A ferromagnet with one antiferromagnetic bond on a wheel with five spokes

For spins ½, Dᵢⱼ = 1/4 − Sᵢ·Sⱼ projects a pair on its singlet. Up to which K is the polarized state, of energy 0, a ground state?
  (a) H = 3D₁₂ + 3D₁₅ + D₁₆ + 3D₂₃ + D₂₆ + 3D₃₄ + D₃₆ + D₄₆ + D₅₆ − K·D₄₅
  (b) H = 2D₁₂ + D₁₅ + D₁₆ + 2D₂₃ + D₂₆ + D₃₄ + D₃₆ + D₄₅ + D₅₆ − K·D₄₆
  (c) H = 3D₁₂ + D₁₅ + D₁₆ + 3D₂₃ + 3D₂₆ + D₃₄ + 3D₄₅ + 4D₄₆ + 4D₅₆ − K·D₃₆

Bounds are rounded outwards (lower ones down, upper ones up).

(a) By the octopus inequality of Caputo, Liggett and Richthammer, a star of positive couplings obeys Σᵢ JᵢDₖᵢ ≥ Σ JᵢJⱼDᵢⱼ/ΣJ, summed over the pairs of its ends, just as a star of conductances equals a mesh. Remove sites 1, 2, 3 and 6 in turn:
  3D₁₂ + 3D₁₅ + D₁₆ ≥ (9/7)D₂₅ + (3/7)D₂₆ + (3/7)D₅₆, making (10/7)D₂₆ and (10/7)D₅₆
  3D₂₃ + (9/7)D₂₅ + (10/7)D₂₆ ≥ (27/40)D₃₅ + (3/4)D₃₆ + (9/28)D₅₆, making (7/4)D₃₆ and (7/4)D₅₆
  3D₃₄ + (27/40)D₃₅ + (7/4)D₃₆ ≥ (81/217)D₄₅ + (30/31)D₄₆ + (27/124)D₅₆, making (61/31)D₄₆ and (61/31)D₅₆
  (61/31)D₄₆ + (61/31)D₅₆ ≥ (61/62)D₄₅, making (19/14)D₄₅
So H ≥ (19/14 − K)D₄₅, whatever the number of flipped spins.

One flipped spin with amplitudes cᵢ has 2⟨ψ|Dᵢⱼ|ψ⟩ = (cᵢ − cⱼ)². Take the network's voltages, in reverse order: c₄ = 14, c₅ = 0,
  c₆ = (c₄ + c₅)/2 = 7
  c₃ = (120c₄ + 70c₆ + 27c₅)/217 = 10
  c₂ = (21c₃ + 10c₆ + 9c₅)/40 = 7
  c₁ = (3c₂ + 3c₅ + c₆)/7 = 4
Then 2⟨ψ|H|ψ⟩ = 3·3² + 3·4² + 3² + 3·3² + 3·4² + 3² + 7² + 7² − 14²K = 266 − 196K. The threshold is exactly K = 19/14 ≈ 1.3571.

Subtracting the mean of c leaves this unchanged, and makes the squared norm 410 − 42²/6 = 116. At K = 2, then, the ground-state energy is at least 19/14 − 2 = −9/14 ≥ −0.6429 and at most (266 − 392)/(2·116) = −63/116 ≤ −0.5431. Numerically (uncertified) it is −0.555.

(b) Remove sites 1, 2, 3 and 5 in turn:
  2D₁₂ + D₁₅ + D₁₆ ≥ (1/2)D₂₅ + (1/2)D₂₆ + (1/4)D₅₆, making (3/2)D₂₆ and (5/4)D₅₆
  2D₂₃ + (1/2)D₂₅ + (3/2)D₂₆ ≥ (1/4)D₃₅ + (3/4)D₃₆ + (3/16)D₅₆, making (7/4)D₃₆ and (23/16)D₅₆
  D₃₄ + (1/4)D₃₅ + (7/4)D₃₆ ≥ (1/12)D₄₅ + (7/12)D₄₆ + (7/48)D₅₆, making (13/12)D₄₅ and (19/12)D₅₆
  (13/12)D₄₅ + (19/12)D₅₆ ≥ (247/384)D₄₆, making (157/128)D₄₆
So H ≥ (157/128 − K)D₄₆.

The voltages are c₄ = 128, c₆ = 0,
  c₅ = (13c₄ + 19c₆)/32 = 52
  c₃ = (4c₄ + 7c₆ + c₅)/12 = 47
  c₂ = (4c₃ + 3c₆ + c₅)/8 = 30
  c₁ = (2c₂ + c₅ + c₆)/4 = 28
Then 2⟨ψ|H|ψ⟩ = 2·2² + 24² + 28² + 2·17² + 30² + 81² + 47² + 76² + 52² − 128²K = 20096 − 16384K. The threshold is exactly K = 157/128 ≈ 1.2266.

The squared norm becomes 22981 − 285²/6 = 18887/2. At K = 2, then, the ground-state energy is at least 157/128 − 2 = −99/128 ≥ −0.7735 and at most (20096 − 32768)/(2·(18887/2)) = −1152/1717 ≤ −0.6709. Numerically it is −0.697.

(c) Remove sites 1, 2, 4 and 5 in turn:
  3D₁₂ + D₁₅ + D₁₆ ≥ (3/5)D₂₅ + (3/5)D₂₆ + (1/5)D₅₆, making (18/5)D₂₆ and (21/5)D₅₆
  3D₂₃ + (3/5)D₂₅ + (18/5)D₂₆ ≥ (1/4)D₃₅ + (3/2)D₃₆ + (3/10)D₅₆, making (9/2)D₅₆
  D₃₄ + 3D₄₅ + 4D₄₆ ≥ (3/8)D₃₅ + (1/2)D₃₆ + (3/2)D₅₆, making (5/8)D₃₅, 2D₃₆ and 6D₅₆
  (5/8)D₃₅ + 6D₅₆ ≥ (30/53)D₃₆, making (136/53)D₃₆
So H ≥ (136/53 − K)D₃₆.

The voltages are c₃ = 106, c₆ = 0,
  c₅ = (48c₆ + 5c₃)/53 = 10
  c₄ = (c₃ + 3c₅ + 4c₆)/8 = 17
  c₂ = (5c₃ + 6c₆ + c₅)/12 = 45
  c₁ = (3c₂ + c₅ + c₆)/5 = 29
Then 2⟨ψ|H|ψ⟩ = 3·16² + 19² + 29² + 3·61² + 3·45² + 89² + 3·7² + 4·17² + 4·10² − 106²K = 28832 − 11236K. The threshold is exactly K = 136/53 ≈ 2.5660.

The squared norm becomes 14491 − 207²/6 = 14699/2. At K = 3, then, the ground-state energy is at least 136/53 − 3 = −23/53 ≥ −0.4340 and at most (28832 − 33708)/(2·(14699/2)) ≤ −0.3317. Numerically it is −0.337.